Stacking of close-packed layers, with V₂, V₃, V₄ and V₆

An infinite stack of close-packed layers has each layer in position A, B or C, unlike the one below. Let δₖ be 1 if layers i − k and i have the same position, and 0 otherwise. The energy is the sum over i of w = V₂δ₂ + V₃δ₃ + V₄δ₄ + V₆δ₆. Bound the least energy per layer, E₀, over all sequences, for (V₂, V₃, V₄, V₆) = (6, 3, 1, 1), (9, 9, −6, −7) and (7, 2, 1, 1).

Call a layer h if its two neighbours have the same position, and c otherwise. Then δ₂ = 1 after h, δ₃ = 1 after cc, δ₄ = 1 after chc, hch or hhh and δ₆ = 1 after ccccc, cchcc, chcch, chchh, chhhc, hcchc, hchch, hchhh, hhchc, hhhch or hhhhh. A sequence is a walk v → v′ on 16 states, the last four symbols, and w(x) is the cost of appending x. For any function u, u(v′) − u(v) telescopes, so E₀ ≥ min [w + u(v′) − u(v)] over all steps. Any cycle's mean cost is an upper bound, and the best u reaches the minimum mean cycle.

For (6, 3, 1, 1), no step is cheaper than appending c to cchh, so E₀ ≥ 0. Howard's policy iteration chooses one step p from each state, at first the cheapest. It keeps the best cycle, reroutes the states that miss it, and solves u(v) = w − (cycle mean) + u(v′) along p. The next round takes the steps of least w + u(v′). The table gives each round's p, after rerouting, and its u.

v | w(c) | w(h) | p₁ | u₁ | p₂ | u₂ | p₃ | u₃ | p₄ | u₄
cccc | 4 | 6 | c | 0 | h | 5/2 | h | 0 | h | 0
ccch | 1 | 6 | c | −5 | c | 0 | c | −18/7 | c | −13/5
cchc | 4 | 7 | c | −2 | h | 5/2 | h | −1/7 | c | −1/5
cchh | 0 | 7 | c | −7 | c | −2 | c | −33/7 | c | −23/5
chcc | 3 | 7 | c | −2 | c | 2 | c | −6/7 | c | −4/5
chch | 1 | 7 | c | −6 | c | −1 | c | −26/7 | c | −18/5
chhc | 3 | 7 | c | −3 | c | 3/2 | c | −9/7 | c | −6/5
chhh | 1 | 7 | c | −6 | c | −1 | c | −26/7 | c | −18/5
hccc | 3 | 6 | c | −1 | h | 5/2 | c | −3/7 | c | −2/5
hcch | 2 | 6 | c | −4 | h | 1/2 | h | −15/7 | h | −2
hchc | 3 | 8 | c | −3 | c | 3/2 | c | −9/7 | c | −6/5
hchh | 0 | 8 | c | −7 | c | −2 | c | −33/7 | c | −23/5
hhcc | 3 | 6 | c | −2 | c | 2 | c | −6/7 | c | −4/5
hhch | 2 | 6 | c | −5 | c | 0 | c | −19/7 | c | −13/5
hhhc | 3 | 8 | c | −3 | c | 3/2 | c | −9/7 | c | −6/5
hhhh | 0 | 8 | c | −7 | c | −2 | c | −33/7 | c | −23/5

Gaps are relative to the full range of the energy per layer, from the minimum to the maximum mean cycle, 23/5.
Round 1: repeating (c) = 3C gives E₀ ≤ 4. The worst step, cccc → ccch, gives E₀ ≥ 6 − 5 = 1, a gap of 65%.
Round 2: repeating (chccch) = 18R gives E₀ ≤ 7/2. The worst step, hccc → cccc, gives E₀ ≥ 3 + 5/2 − 5/2 = 3, a gap of 11%.
Round 3: repeating (hchcccc) = 7H gives E₀ ≤ 24/7. The worst step, cchc → chcc, gives E₀ ≥ 4 − 6/7 + 1/7 = 23/7, a gap of 3.1%.
Round 4: repeating (hcccc) = 10H gives E₀ ≤ 17/5. Take u = u₄. Then no excess Δ = w + u(v′) − u(v) − 17/5 is negative:

v | u | Δ(c) | Δ(h)
cccc | 0 | 3/5 | 0
ccch | −13/5 | 0 | 3/5
cchc | −1/5 | 0 | 1/5
cchh | −23/5 | 0 | 23/5
chcc | −4/5 | 0 | 12/5
chch | −18/5 | 0 | 13/5
chhc | −6/5 | 0 | 11/5
chhh | −18/5 | 0 | 13/5
hccc | −2/5 | 0 | 2/5
hcch | −2 | 2/5 | 0
hchc | −6/5 | 0 | 11/5
hchh | −23/5 | 0 | 28/5
hhcc | −4/5 | 0 | 7/5
hhch | −13/5 | 0 | 3/5
hhhc | −6/5 | 0 | 16/5
hhhh | −23/5 | 0 | 23/5

Δ vanishes along ccch → cchc → chcc → hccc → cccc → ccch, which repeats (cccch), the polytype 10H with layers ABCABCBACB, so E₀ = (V₂ + 3V₃ + V₄ + V₆)/5 = 17/5. No other cycle ties. A cheapest fault, …(cccch) chcccch (cccch)…, pays 1/5 on cchc → chch. Now vary V₃ alone. As E₀ is concave, certificates at the crossings and limits (not shown) prove the whole table.

a ground state | E₀ | range
(c) = 3C | 1 + V₃ | V₃ ≤ 3/2
(cccch) = 10H | (8 + 3V₃)/5 | 3/2 ≤ V₃ ≤ 19/6
(cccchch) = 7H | (15 + 3V₃)/7 | 19/6 ≤ V₃ ≤ 15/4
(ccchch) = 18R | (15 + 2V₃)/6 | 15/4 ≤ V₃ ≤ 11/2
(chh) = 9R | 13/3 | V₃ ≥ 11/2

For (9, 9, −6, −7), no step is cheaper than appending c to hcch, so E₀ ≥ −6 − 7 = −13.

v | w(c) | w(h) | p₁ | u₁ | p₂ | u₂
cccc | 2 | 9 | h | 21 | h | 21
ccch | −6 | 9 | c | 7 | c | 7
cchc | 2 | 3 | h | 8 | h | 8
cchh | 0 | 3 | c | 6 | h | 0
chcc | 9 | 2 | h | 7 | h | 7
chch | −6 | 2 | c | 0 | c | 0
chhc | 9 | 3 | h | 1 | h | 1
chhh | −7 | 3 | c | −8 | c | −8
hccc | 9 | 9 | c | 35 | h | 21
hcch | −13 | 9 | c | 0 | c | 0
hchc | 9 | −4 | h | 1 | h | 1
hchh | 0 | −4 | h | −7 | h | −7
hhcc | 9 | 9 | h | 14 | h | 14
hhch | −13 | 9 | c | −7 | c | −7
hhhc | 9 | −4 | h | −6 | h | −6
hhhh | 0 | −4 | c | −1 | c | −1

Gaps are relative to the full range, 25/2.
Round 1: repeating (ch) = 4H gives E₀ ≤ −5. The worst step, hccc → ccch, gives E₀ ≥ 9 + 7 − 35 = −19, a gap of 112%.
Round 2: repeating (ch) = 4H gives E₀ ≤ −5. Take u = u₂. Then no excess Δ = w + u(v′) − u(v) + 5 is negative:

v | u | Δ(c) | Δ(h)
cccc | 21 | 7 | 0
ccch | 7 | 0 | 7
cchc | 8 | 6 | 0
cchh | 0 | 6 | 0
chcc | 7 | 28 | 0
chch | 0 | 0 | 0
chhc | 1 | 27 | 0
chhh | −8 | 0 | 15
hccc | 21 | 14 | 0
hcch | 0 | 0 | 14
hchc | 1 | 20 | 0
hchh | −7 | 13 | 0
hhcc | 14 | 21 | 0
hhch | −7 | 0 | 14
hhhc | −6 | 34 | 0
hhhh | −1 | 0 | 1

Δ vanishes along chch → hchc → chch, which repeats (ch), the polytype 4H with layers ABCB, so E₀ = (V₂ + 2V₄ + V₆)/2 = −5. Other cycles, such as (chchhh) = 6H, have no excess either. In all, 7 steps on 6 states lie on such cycles. The largest eigenvalue of their adjacency matrix is the root 1.2106 of x⁶ − x⁴ − 1, whose logarithm, 0.191, is the residual entropy per layer. Now vary V₄ alone.

a ground state | E₀ | range
(ch) = 4H | 1 + V₄ | V₄ ≤ −6
(chchhh) = 6H | (2V₄ − 3)/3 | −6 ≤ V₄ ≤ 0
(cch) = 6H | (V₄ − 3)/3 | 0 ≤ V₄ ≤ 9
(c) = 3C | 2 | V₄ ≥ 9

For (7, 2, 1, 1), no step is cheaper than appending c to cchh, so E₀ ≥ 0.

v | w(c) | w(h) | p₁ | u₁
cccc | 3 | 7 | c | 0
ccch | 1 | 7 | c | −4
cchc | 3 | 8 | c | −2
cchh | 0 | 8 | c | −6
chcc | 2 | 8 | c | −2
chch | 1 | 8 | c | −5
chhc | 2 | 8 | c | −3
chhh | 1 | 8 | c | −5
hccc | 2 | 7 | c | −1
hcch | 2 | 7 | c | −3
hchc | 2 | 9 | c | −3
hchh | 0 | 9 | c | −6
hhcc | 2 | 7 | c | −2
hhch | 2 | 7 | c | −4
hhhc | 2 | 9 | c | −3
hhhh | 0 | 9 | c | −6

Round 1: repeating (c) = 3C gives E₀ ≤ 3. Take u = u₁. Then no excess Δ = w + u(v′) − u(v) − 3 is negative:

v | u | Δ(c) | Δ(h)
cccc | 0 | 0 | 0
ccch | −4 | 0 | 2
cchc | −2 | 0 | 2
cchh | −6 | 0 | 6
chcc | −2 | 0 | 4
chch | −5 | 0 | 4
chhc | −3 | 0 | 4
chhh | −5 | 0 | 4
hccc | −1 | 0 | 1
hcch | −3 | 0 | 1
hchc | −3 | 0 | 4
hchh | −6 | 0 | 7
hhcc | −2 | 0 | 3
hhch | −4 | 0 | 2
hhhc | −3 | 0 | 5
hhhh | −6 | 0 | 6

Δ vanishes along cccc → cccc, which repeats (c), the polytype 3C with layers ABC, so E₀ = V₃ + V₆ = 3. Other cycles, such as (cccch) = 10H, have no excess either. In all, 6 steps on 5 states lie on such cycles. The largest eigenvalue of their adjacency matrix is the root 1.3247 of x³ − x − 1, whose logarithm, 0.281, is the residual entropy per layer. Now vary V₃ alone.

a ground state | E₀ | range
(c) = 3C | 1 + V₃ | V₃ ≤ 2
(cccch) = 10H | (9 + 3V₃)/5 | 2 ≤ V₃ ≤ 11/3
(cccchch) = 7H | (17 + 3V₃)/7 | 11/3 ≤ V₃ ≤ 17/4
(ccchch) = 18R | (17 + 2V₃)/6 | 17/4 ≤ V₃ ≤ 13/2
(ch) = 4H | 5 | V₃ ≥ 13/2